Handy–Bessis bounds for a superconducting island with Josephson energy −15 cos φ + 0.2 sin 3φ

A superconducting island has H = 4n² + V in units of its charging energy e²/2C, with V = −15 cos φ + 0.2 sin 3φ. The phase φ has period 2π, and n = −i d/dφ counts Cooper pairs, with no cut-off. V has a local minimum of −15.0 at φ ≈ −0.0397; a local maximum of 15.0 at φ ≈ 3.10. Bound the lowest level, E₀.

Bounds, including derived ones, are rounded outwards (lower ones down, upper ones up). Widths come from the printed numbers.

The lowest state has no node, so cₜ = ∫ψ cos tφ dφ and sₜ = ∫ψ sin tφ dφ are the moments of a positive measure. For a test function h, (H − E)h = R with
  R = −4h″ + (−15 cos φ + 0.2 sin 3φ − E)h.
At E = E₀, ∫Rψ dφ = 0. Taking h = cos tφ and sin tφ gives
  −7.5cₜ₊₁ + [4t² − E]cₜ − 7.5cₜ₋₁ + 0.1sₜ₊₃ − 0.1sₜ₋₃ = 0
  −0.1cₜ₊₃ + 0.1cₜ₋₃ − 7.5sₜ₊₁ + [4t² − E]sₜ − 7.5sₜ₋₁ = 0
With c₀ = 1, in terms of E, c₁, s₁, c₂, s₂ and c₃,
  s₃ = 5E + 75c₁
  c₄ = 40s₁ − 10Es₁ + c₂ − 75s₂
  s₄ = 75 − 40c₁ + 10Ec₁ + 75c₂ − s₂
  c₅ = −375E − 5624c₁ − 75s₁ + 160s₂ − 10Es₂
  s₅ = 75c₁ − s₁ − 160c₂ + 10Ec₂ + 75c₃

Their Toeplitz matrix must be positive. Where that fails, some h has R > 0, which the integral above forbids at E₀. At E = −10,
  h = 13.9 + 16 cos φ − 0.3 sin φ + 5 cos 2φ + cos 3φ − 0.2 sin 3φ
  h″ = −16 cos φ + 0.3 sin φ − 20 cos 2φ − 9 cos 3φ + 1.8 sin 3φ
  R = 18.98 − 22 cos φ − 3.7 sin φ + 2.47 cos 2φ + 5.35 sin 2φ + 8.5 cos 3φ − 6.42 sin 3φ − 7.47 cos 4φ + 3.1 sin 4φ + 0.5 sin 5φ + 0.02 cos 6φ + 0.1 sin 6φ
R is positive, with minimum 0.21 at φ ≈ −1.32. As h > 0 too, the local energy E + R/h exceeds E, and E₀ > −10 (Barta).
At E = −9.55,
  h = −10 − 16 cos φ + 0.2 sin φ − 4 cos 2φ − 0.1 sin 2φ − cos 3φ + 0.2 sin 3φ
  h″ = 16 cos φ − 0.2 sin φ + 16 cos 2φ + 0.4 sin 2φ + 9 cos 3φ − 1.8 sin 3φ
  R = 24.52 − 36.81 cos φ + 3.06 sin φ + 25.32 cos 2φ − 7.155 sin 2φ − 15.55 cos 3φ + 7.86 sin 3φ + 7.48 cos 4φ − 3.1 sin 4φ + 0.01 cos 5φ − 0.4 sin 5φ − 0.02 cos 6φ − 0.1 sin 6φ
R is positive, with minimum 0.55 at φ ≈ −0.672. Here h changes sign at φ ≈ −2.31 and 2.20. Kept only where h < 0, so that hR < 0, the test function is a trial state of energy below E, so E₀ < −9.55.
The table has the best bounds found as more moments are used, each with an exactly checked h. Diagonalization guides the search for E. The interval's width is relative to the first excitation energy, E₁ − E₀ ≈ 9.86.

moments up to | matrix size | E₀ | width | seconds
harmonic 4 | 5 | [−13.2, 0.1] | 1.3 | 0.03
harmonic 6 | 7 | [−9.97, −9.62] | 0.035 | 0.04
harmonic 8 | 9 | [−9.7912, −9.7846] | 6.7×10⁻⁴ | 0.06
harmonic 10 | 11 | [−9.787940, −9.787880] | 6.1×10⁻⁶ | 0.09
harmonic 12 | 13 | [−9.78791008, −9.78790966] | 4.3×10⁻⁸ | 0.1

Let E* be the lowest level for V = −15 cos φ + 0.1 sin 3φ. With test functions h,
  R = −4h″ + (−15 cos φ + 0.1 sin 3φ − E)h
  −7.5cₜ₊₁ + [4t² − E]cₜ − 7.5cₜ₋₁ + 0.05sₜ₊₃ − 0.05sₜ₋₃ = 0
  −0.05cₜ₊₃ + 0.05cₜ₋₃ − 7.5sₜ₊₁ + [4t² − E]sₜ − 7.5sₜ₋₁ = 0
  s₃ = 10E + 150c₁
  c₄ = 80s₁ − 20Es₁ + c₂ − 150s₂
  s₄ = 150 − 80c₁ + 20Ec₁ + 150c₂ − s₂
At E = −10,
  h = 13.78 + 16 cos φ + 0.1 sin φ + 5 cos 2φ + cos 3φ
  h″ = −16 cos φ − 0.1 sin φ − 20 cos 2φ − 9 cos 3φ
  R = 17.8 − 20.2 cos φ + 1.65 sin φ + 2.505 cos 2φ + 0.05 sin 2φ + 8.5 cos 3φ + 1.378 sin 3φ − 7.505 cos 4φ + 0.8 sin 4φ + 0.25 sin 5φ + 0.05 sin 6φ
R is positive, with minimum 0.13 at φ ≈ −0.181. Also h > 0, so E* > −10.
At E = −9.6,
  h = −10.2 − 16 cos φ + 0.1 sin φ − 4 cos 2φ − 0.1 sin 2φ − cos 3φ + 0.1 sin 3φ
  h″ = 16 cos φ − 0.1 sin φ + 16 cos 2φ + 0.4 sin 2φ + 9 cos 3φ − 0.9 sin 3φ
  R = 22.085 − 34.605 cos φ + 1.91 sin φ + 25.105 cos 2φ − 4.86 sin 2φ − 15.6 cos 3φ + 4.29 sin 3φ + 7.495 cos 4φ − 1.55 sin 4φ + 0.005 cos 5φ − 0.2 sin 5φ − 0.005 cos 6φ − 0.05 sin 6φ
R is positive, with minimum 0.30 at φ ≈ 0.622. Here h changes sign at φ ≈ −2.33 and 2.25, so E* < −9.6.
Moments up to harmonic 12 put E* in [−9.78730888, −9.78730876], and E* − E₀ in [0.00060078, 0.00060132].